The transverse-field Ising model on a 14-site fragment of the triangular lattice, at Γ = 2

With Pauli matrices on 14 sites, H = C − Γ Σ Xᵢ and C = Σ J ZᵢZⱼ over 17 bonds:
J = 1 on 1–3, 1–4, 2–5, 2–6, 3–4, 4–7, 5–6, 5–8, 7–8, 7–10, 8–11, 9–10, 9–13, 10–13, 11–12, 11–14, 12–14
Bound the lowest energy E₀.

Bounds are rounded outwards (lower ones down, upper ones up), and the values g(b) are rounded down before they are summed. Errors come from the printed bounds.

C is least, −9, in 162 configurations, such as {1,3,5,7,9,11,13} down, which frustrates 1–3, 2–6, 9–13, 12–14. So −9 − 14×2 = −37 ≤ E₀ ≤ −28, the energy with every X = 1. Give each site half of its bonds' energy, of size at most ½Σ|J|. Xᵢ anticommutes with that, so E₀ ≥ −8×√(2² + 1²) − 6×√(2² + 1.5²) ≥ −32.889.

No off-diagonal element is positive, so E₀ ≥ min Hψ/ψ over configurations, for any ψ > 0 (Barta). Take ψ = r^(C/2) with r = 0.802. If flipping site i raises C by 2bᵢ, then Hψ/ψ = Σ g(bᵢ) with g(b) = −b/2 − 2×0.802ᵇ, which is at least −2.532 at b = 3, −2.287 at 2, −2.104 at 1, −2 at 0, −1.994 at −1, −2.11 at −2, −2.378 at −3. The worst configuration at each value of C:
C | configurations | down spins of the worst | Hψ/ψ
−9 | 162 | {1,3,5,7,9,11,13} | 6g(3) + 8g(0) ≥ −31.192
−7 | 810 | {1,3,5,7,9,10,11} | 4g(3) + g(2) + g(1) + 7g(0) + g(−1) ≥ −30.513
−5 | 1836 | {2,4,6,8,10} | 5g(3) + 6g(0) + g(−1) + 2g(−2) ≥ −30.874
−3 | 2700 | {1,3,5,7,9,13} | 4g(3) + g(1) + 6g(0) + 2g(−2) + g(−3) ≥ −30.83
−1 | 3078 | {4,8,10} | 4g(3) + 4g(0) + 2g(−1) + 4g(−2) ≥ −30.556
1 | 2862 | {1,3,5,7} | 3g(3) + g(1) + 4g(0) + g(−1) + 4g(−2) + g(−3) ≥ −30.512
3 | 2184 | {1,3,7,9,13} | 3g(3) + 4g(0) + g(−1) + 4g(−2) + 2g(−3) ≥ −30.786
5 | 1416 | {4,10} | 2g(3) + g(1) + 4g(0) + 4g(−2) + 3g(−3) ≥ −30.742
7 | 782 | {1,3,7} | 2g(3) + 2g(0) + 2g(−1) + 6g(−2) + 2g(−3) ≥ −30.468
9 | 358 | {1,2} | 2g(2) + 2g(0) + 2g(−1) + 4g(−2) + 4g(−3) ≥ −30.514
11 | 140 | {4} | g(3) + 2g(0) + g(−1) + 6g(−2) + 4g(−3) ≥ −30.698
13 | 44 | {1} | g(2) + g(0) + g(−1) + 6g(−2) + 5g(−3) ≥ −30.831
15 | 10 | {1,3,4} | 2g(−1) + 8g(−2) + 4g(−3) ≥ −30.38
17 | 2 | {} | 8g(−2) + 6g(−3) ≥ −31.148
So Barta's bound is E₀ ≥ −31.192.

The eigenvector certifies −29.82527 ≤ E₀ ≤ −29.82526. It has mean X ≈ 0.94, and weight ≈ 0.073 on the 162 minima of C. Optimized Barta and Rayleigh bounds, with sizes counted after symmetry, and errors from that upper end relative to the 1.82526 that it gains below −28:
  log ψ ∝ C (1 parameter): −31.184 (74%) and −29.792 (1.8%)
  a weight per bond (4 parameters): −30.721 (49%) and −29.802 (1.3%)
  + ZᵢZⱼ at distance 2 (7 parameters): −30.137 (17%) and −29.8234 (0.10%)
  + all ZᵢZⱼ (13 parameters): −29.953 (7.0%) and −29.82494 (0.018%)
  + any function of each bᵢ (15 parameters, 0.1 s): −29.876 (2.8%) and −29.82517 (<0.01%)
Minimizing ⟨H⟩ subject only to ⟨O†O⟩ ≥ 0 needs no enumeration. It gives −29.908 (4.5%; 42 moments) with O spanned by 1 and single Paulis, −29.908 (4.5%; 78 moments) with bond ZZ too and −29.82612 (0.047%; 375 moments, 1 s) with all bond strings.

The two simple lower bounds at other fields, each retuned, with wC shared out among the sites and the rest bounded by C's minimum:
Γ | w | anticommutation ≥ | r | Barta ≥ | E₀ ≤
0.25 | 0.15 | −12.01 | 0.44 | −11.13 | −10.57
1 | 0.5 | −20.95 | 0.684 | −18.93 | −17.33
3 | 1 | −45.43 | 0.857 | −44.33 | −43.27
10 | 1 | −141.08 | 0.9521 | −140.79 | −140.41